Ising model on the maple-leaf lattice, with J₁, J₁′, J₁″ and J₂

The infinite maple-leaf lattice consists of the integer points (x, y) with x + 3y not divisible by 7, with metric R² = x² + xy + y². Each site has a spin σ = ±1, and H = Σ J σᵢσⱼ, counting each pair once, with couplings labelled by symmetry class.

class | R² | example | pairs per site
1 | 1 | (1,0) to (2,0) | 1
1′ | 1 | (1,0) to (0,1) | 1
1″ | 1 | (0,1) to (1,1) | 1/2
2 | 3 | (−1,0) to (0,1) | 1

Bound the ground-state energy per site, E₀, for (J₁, J₁′, J₁″, J₂) = (3, −1, −1, 1), (4, 3, 1, 1), (−3, 1, 1, 1), (4, 1, −3, −1) and (3, 1, 3, −1).

With spatial averages C = ⟨σᵢσⱼ⟩, the energy per site is E = J₁C₁ + J₁′C₁′ + (1/2)J₁″C₁″ + J₂C₂. An inequality that holds in every state of a small cluster can be averaged over all the cluster's symmetry images. That makes it a linear constraint on these moments in any configuration, periodic or not. Below, a, b, c, … are the values on a cluster's sites, in order, and brackets give the classes of their pairs. Each step adds a constraint that the last optimum violates, and minimizes E again. The steps were picked from a wider search, with the final certificate known.

For (3, −1, −1, 1), E = 3C₁ − C₁′ − (1/2)C₁″ + C₂. Term by term, E ≥ −11/2 at the moments (C₁, C₁′, C₁″, C₂) = (−1, 1, 1, −1).
On the equilateral triangle a (1,0), b (2,0), c (1,1) [all pairs in class 1], ⟨(a+b+c)²⟩ = 3 + 6C₁ ≥ 1, as the sum is odd, so L₁ = 1 + 3C₁ ≥ 0. It was −2 at the last optimum; now linear programming gives E ≥ −7/2 at (−1/3, 1, 1, −1).
On the triangle a (1,0), b (−1,1), c (0,1) [ac, bc in class 1′; ab in 2], (a+b−c)² ≥ 1 gives L₂ = 1 − 2C₁′ + C₂ ≥ 0. It was −2; now E ≥ −5/2 at (−1/3, 0, 1, −1).
On (1,−1), (−1,0), (0,1) [all pairs in class 2], (a+b+c)² ≥ 1 gives L₃ = 1 + 3C₂ ≥ 0. It was −2; now E ≥ −13/6 at (−1/3, 1/3, 1, −1/3).
On (1,0), (0,1), (1,1) [ac in 1; ab in 1′; bc in 1″], (a−b+c)² ≥ 1 gives L₄ = 1 + C₁ − C₁′ − C₁″ ≥ 0. It was −2/3; now E ≥ −11/6 at (−1/3, 1/3, 1/3, −1/3).
The certificate is E + 11/6 = (5/6)L₁ + (1/4)L₂ + (1/4)L₃ + (1/2)L₄, in which no term is negative. From above, a search of periodic cells suggests σ = −1 only where 2x − y ≡ 2, 3, 4, 5, 11, 13 mod 14 (12-site cell). Per cell 8 of 12, 4 of 12, 2 of 6 and 8 of 12 pairs are antiparallel, which matches the optimum, so E₀ = −11/6.
Relative to the ordering energy (a uniformly random configuration’s energy minus this one’s), 11/6, the gap went 200%, 91%, 36%, 18%, 0, and dropping one constraint reopens it to 91% (L₁), 18% (L₂), 27% (L₃) or 18% (L₄). The simpler choice of σ = +1 only where 2x − y ≡ 1, 6 mod 7 (6-site cell) has moments (−1/3, −1/3, 1, −1/3), so the certificate's nonzero term is L₂ = 4/3, and it lies (1/4)·(4/3) = 1/3 above the lower bound.

For (4, 3, 1, 1), E = 4C₁ + 3C₁′ + (1/2)C₁″ + C₂. With L₁ to L₄, E ≥ −31/6 at (−1/3, −1, −1, −1/3).
On the sites of L₂, (a+b+c)² ≥ 1 gives L₅ = 1 + 2C₁′ + C₂ ≥ 0. It was −4/3; now E ≥ −23/6 at (−1/3, −1, −1, 1).
On the sites of L₄, (a+b+c)² ≥ 1 gives L₆ = 1 + C₁ + C₁′ + C₁″ ≥ 0. It was −4/3; now E ≥ −19/6 at (−1/3, −1, 1/3, 1).
The certificate is E + 19/6 = (7/6)L₁ + L₅ + (1/2)L₆ + (1/2)(1 + C₁′). Take σ = −1 only where 2x − y ≡ 1, 2, 5, 6, 10, 11 mod 14 (12-site cell). Per cell 8 of 12, 12 of 12, 2 of 6 and 0 of 12 pairs are antiparallel, which matches the optimum, so E₀ = −19/6.
Relative to the ordering energy, 19/6, the gap went 63%, 21%, 0, and dropping one constraint reopens it to 74% (L₁), 42% (L₅) or 21% (L₆). For general couplings the multipliers are (2J₁ − J₁″)/6 on L₁, J₂ on L₅, J₁″/2 on L₆ and (2J₁′ − J₁″ − 4J₂)/2 on (1 + C₁′). Varying J₁′ alone, the proof holds for J₁′ ≥ 5/2. Below 5/2 the structure is beaten by σ = −1 only where 2x − y ≡ 2, 4, 6, 10, 11, 12 mod 14 (12-site cell), with moments (−1/3, −1/3, −1/3, −1/3).

For (−3, 1, 1, 1), E = −3C₁ + C₁′ + (1/2)C₁″ + C₂. With L₁ to L₆, E ≥ −25/6 at (1, −1/3, −1, −1/3).
On the sites of L₄, (b+c−a)² ≥ 1 gives L₇ = 1 − C₁ − C₁′ + C₁″ ≥ 0. It was −2/3; now E ≥ −23/6 at (1, −1/3, −1/3, −1/3).
The certificate is E + 23/6 = (1/12)L₃ + (3/4)L₅ + (1/2)L₇ + (5/2)(1 − C₁). Take σ = −1 only where 2x − y ≡ 1, 2, 4, 10, 12, 13 mod 14 (12-site cell). Per cell 0 of 12, 8 of 12, 4 of 6 and 8 of 12 pairs are antiparallel, which matches the optimum, so E₀ = −23/6.
Relative to the ordering energy, 23/6, the gap went 8.7%, 0, and dropping one constraint reopens it to 4.3% (L₃), 26% (L₅) or 8.7% (L₇). As C₁′ = −1/3 − (1/6)L₃ + (1/2)L₅, any configuration within ε of E₀ has −1/3 − 2ε ≤ C₁′ ≤ −1/3 + (2/3)ε.

For (4, 1, −3, −1), E = 4C₁ + C₁′ − (3/2)C₁″ − C₂. With L₁ to L₇, E ≥ −29/6 at (−1/3, −1, 1, 1).
On the sites of L₄, (a+b−c)² ≥ 1 gives L₈ = 1 − C₁ + C₁′ − C₁″ ≥ 0. It was −2/3; now E ≥ −25/6 at (−1/3, −1/3, 1, 1).
The certificate is E + 25/6 = (5/3)L₁ + L₈ + (1/2)(1 − C₁″) + (1 − C₂). Take σ = +1 only where x − 4y ≡ 1, 3, 4, 6, 12, 16 mod 21 (18-site cell). Per cell 12 of 18, 12 of 18, 0 of 9 and 0 of 18 pairs are antiparallel, which matches the optimum, so E₀ = −25/6.
Relative to the ordering energy, 25/6, the gap went 16%, 0, and dropping one constraint reopens it to 80% (L₁) or 16% (L₈). For general couplings the multipliers are (J₁ + J₁′)/3 on L₁, J₁′ on L₈, (−2J₁′ − J₁″)/2 on (1 − C₁″) and −J₂ on (1 − C₂). Varying J₁″ alone, the proof holds for J₁″ ≤ −2. Above −2 the structure is beaten by σ = −1 only where 2x − y ≡ 1, 2, 5, 6, 10, 11 mod 14 (12-site cell), with moments (−1/3, −1, 1/3, 1).

For (3, 1, 3, −1), E = 3C₁ + C₁′ + (3/2)C₁″ − C₂. With L₁ to L₈, E ≥ −19/6 at (−1/3, 1/3, −1, 1).
The certificate is E + 19/6 = (2/3)L₁ + L₆ + (1/2)(1 + C₁″) + (1 − C₂). Take σ = −1 only where x − 4y ≡ 1, 4, 5, 10, 13, 16, 17, 19, 20 mod 21 (18-site cell). Per cell 12 of 18, 6 of 18, 9 of 9 and 0 of 18 pairs are antiparallel, which matches the optimum, so E₀ = −19/6.
Relative to the ordering energy, 19/6, dropping one constraint reopens the gap to 42% (L₁) or 42% (L₆). As C₁′ = 1/3 − (1/3)L₁ + L₆ − (1 + C₁″), any configuration within ε of E₀ has 1/3 − 2ε ≤ C₁′ ≤ 1/3 + ε.

The searches whose results were kept took under 0.01 s, with candidate clusters and inequalities already listed.